Dicke model of 5 qubits

N = 5 qubits with Pauli matrices X, Y, Z couple to an untruncated mode through q = a + a† and y = ΣXᵢ/√N. In units of a's quantum,
H = a†a + 2ΣZᵢ + qy.
Enclose the ground energy E over all spin sectors, and ⟨q²⟩.

Bounds and percentage ranges are rounded outwards (lower ends down, upper ends up), and product states' energies are rounded up. Gaps and percentage errors come from the printed numbers.

With |A|² = A†A, a†a = |a − a†|²/4 + q²/4 − 1/2, so the commuting coordinates x = (q, y) have the potential xᵀKx/4, with K = [1, 2; 2, 0]. The qubits' splitting is Δ = 4. If their total spin were an oscillator (Holstein–Primakoff), the squared frequencies would be the eigenvalues of diag(1, 4)(K + diag(0, 4)), so z² − 17z = 0 and z ≈ 0, 17.0. The unrounded roots estimate E as (Σ√z − 5)/2 − 10 ≈ −10.438. A product state with ⟨X⟩ = 0, and each mode in its best Gaussian state, gives E ≤ −10.000. Ritz's method on 486 permutation-symmetric states about it gives E ≤ −10.309, a gain of C ≈ 0.309.

From below, subtract |A|²/4 for one operator A on each mode and each qubit, as if the ground state were a Gaussian in x.
For a: A = (a − a†) + 0.49q + 0.48y. Its commutator leaves (0.49 − 1)/2 = −0.255.
For a qubit: A = −icY + 2.09(X − y/√5) + (0.87q + 2.03y)/√5. Its own X has the weight 2.09 + (2.03 − 2.09)/5 = 2.078, so c = 4/2.078 ≈ 1.9249 makes the commutator supply 2Z. In the sum over the group, Σ(X − y/√N)² = N − y² and its cross terms cancel, so the group costs 5(c² + 2.09²)/4 ≤ 10.092.
Let W's rows be the linear forms in x that end each A. What is left of K is
K + diag(0, 2.09²) − WᵀW = [0.003, −0.0013; −0.0013, 0.0168].
That is positive semidefinite, with the nonzero pivots 0.0030, 0.016, so E ≥ −0.255 − 10.092 = −10.347.

With more digits, and with parts of W left out:
restriction | lower bound | gap/C | time
no x in the mode's A (adiabatic) | −10.501 | 0.62 | 9 ms
W diagonal | −11.755 | 4.7 | 9 ms
no q in the qubits' A | −11.291 | 3.2 | 10 ms
no y in the mode's A | −10.394 | 0.28 | 10 ms
no restriction | −10.337 | 0.091 | 10 ms
The oscillator estimate is too low by 32% to 42% of C.

Re-optimized squares give H + 0.05q² ≥ −10.209 and H − 0.01q² ≥ −10.376. Subtracting E ≤ −10.309 and dividing shows 2 ≤ ⟨q²⟩ ≤ 6.7 in the ground state, where a's vacuum has 1.

With one thing changed, and C taken afresh in each row:
change | product state's ⟨X⟩ | its energy | oscillator estimate | E | gap/C
mode–qubit couplings × 0.25 | 0 | −10.000000 | −10.012734 | [−10.012724, −10.012712] | 9.4e-4
× 0.5 | 0 | −10.00000 | −10.05418 | [−10.05396, −10.05372] | 0.0045
× 0.75 | 0 | −10.0000 | −10.1393 | [−10.1374, −10.1353] | 0.016
× 1.5 | 0.896 | −13.472 | unstable | [−13.840, −13.522] | 6.4
× 2 | 0.968 | −21.249 | unstable | [−21.553, −21.265] | 18
each N × 4 | 0 | −40.000 | −40.438 | [−40.373, −40.351] | 0.063
each N × 20 | 0 | −200.000 | −200.438 | [−200.400, −200.385] | 0.039